When do the charges 2 and −3 bind the state (2,1,0)?

An electron in ℝ³ has H = −½Δ − 2/r_A + 3/r_B in atomic units, with A and B fixed R apart. In ξ = (r_A+r_B)/R and η = (r_B−r_A)/R, that state has axial angular momentum m = 0, 2 nodes in ξ and one node in η. We enclose the critical distance R* beyond which its energy E is negative.

Bounds are rounded outwards (lower ones down, upper ones up). Gaps and percentages come from the printed bounds, and the last table's shares are rounded down.

Far apart it is A's n = 4 parabolic state with n₁ = 2 and n₂ = 1, and E ≈ −1/8 + 3/R − 9/R², whose first two terms cancel at R = 24. By scaling, a level once bound stays so as R grows. At zero energy, 2r_Ar_B·H splits into X = −∂(ξ²−1)∂ + Rξ and Y = −∂(1−η²)∂ − 5Rη. The state is bound exactly when X's third eigenvalue α and Y's second β have α + β < 0.
Put κ² = 2R and x = κ(ξ−1). Expand in Laguerre functions, f = e^(−x/2) Σ cₖLₖ(x). X is the diagonal κ(2k+1) + κ²/2 + ¼, plus D†D with D = x d/dx + ½. D†D is a sum of squares, Σ ¼[k·cₖ₋₁ − (k+1)cₖ₊₁]². On series Σ (2l+1)uₗPₗ(η) of Legendre polynomials, Y has the form Σ [(2l+1)(l²+l−5R)uₗ² + 5R(l+1)(uₗ−uₗ₊₁)²]. Dropping squares lowers every eigenvalue, setting coefficients to zero raises it, and the negative pivots of Gaussian elimination count a form's negative eigenvalues. Forms are shown rounded, but their pivots come from the exact ones.

Take κ = 5.9, so R = 17.405, and drop the squares that reach k ≥ 6 or l ≥ 9. X − 49.5 leaves a tail ≥ 44.8 and
−25.95c₀² − 14.15c₁² − 2.345c₂² + 9.455c₃² + 21.26c₄² + 33.06c₅² + 0.25c₁² + 0.25(c₀ − 2c₂)² + 0.25(2c₁ − 3c₃)² + 0.25(3c₂ − 4c₄)² + 0.25(4c₃ − 5c₅)²,
with the pivots −25.7 (c₀), −12.9 (c₁), 0.915 (c₂), 15.9 (c₃), 15.4 (c₄), 37.7 (c₅), so α ≥ 49.5. Y + 49.5 leaves a tail ≥ 52.4 and this matrix:
l | diagonal | to l+1 | pivot
0 | 49.5 | −87.03 | 49.5
1 | 154.5 | −174.1 | 1.50
2 | 277.5 | −261.1 | −19878
3 | 430.5 | −348.1 | 434
4 | 625.5 | −435.1 | 346
5 | 874.5 | −522.2 | 328
6 | 1190 | −609.2 | 357
7 | 1583 | −696.2 | 544
8 | 1282 | – | 392
With one negative pivot, β ≥ −49.5, so R* ≥ 17.405.

Take κ = 6.1, so R = 18.605, and zero the coefficients with k ≥ 6 or l ≥ 9. X − 53 leaves the form
−28.05c₀² − 15.85c₁² − 3.645c₂² + 8.555c₃² + 20.76c₄² + 32.96c₅² + 0.25c₁² + 0.25(c₀ − 2c₂)² + 0.25(2c₁ − 3c₃)² + 0.25(3c₂ − 4c₄)² + 0.25(4c₃ − 5c₅)² + 0.25(5c₄)² + 0.25(6c₅)²,
with the pivots −27.8 (c₀), −14.6 (c₁), −0.386 (c₂), 15.0 (c₃), 54.3 (c₄), 46.5 (c₅), so α < 53. Y + 53 leaves this matrix:
l | diagonal | to l+1 | pivot
0 | 53 | −93.03 | 53.0
1 | 165 | −186.1 | 1.72
2 | 295 | −279.1 | −19788
3 | 455 | −372.1 | 459
4 | 657 | −465.1 | 355
5 | 913 | −558.2 | 304
6 | 1235 | −651.2 | 211
7 | 1635 | −744.2 | −378
8 | 2125 | – | 3589
With 2 negative pivots, β < −53, so R* < 18.605.

With R tuned, longer cuts close in on R*:
Laguerre terms | Legendre terms | R* ≥ | R* < | gap/R* | time
4 | 3 | 8.45 | none | – | 9 ms
4 | 5 | 14.4 | 30.6 | 90% | 10 ms
4 | 7 | 15.6 | 19.0 | 19% | 10 ms
6 | 9 | 17.83 | 17.99 | 0.89% | 10 ms
9 | 11 | 17.9578 | 17.9592 | 0.0078% | 20 ms
9 | 13 | 17.958889 | 17.958923 | 0.00019% | 20 ms
13 | 13 | 17.9589142 | 17.9589185 | 2.4×10⁻⁵% | 30 ms
The estimate 24 was 34% too large.

Past 18.0, separation at E < 0 encloses the energy:
R | E | share of −1/8, at least | large-R series
20 | [−0.00790, −0.00789] | 6.3% | 0.00250
23 | [−0.0185, −0.0184] | 14% | −0.0116
29 | [−0.0358, −0.0357] | 28% | −0.0323
36 | [−0.0504, −0.0503] | 40% | −0.0486
54 | [−0.0731, −0.0730] | 58% | −0.0725
90 | [−0.0929, −0.0928] | 74% | −0.0928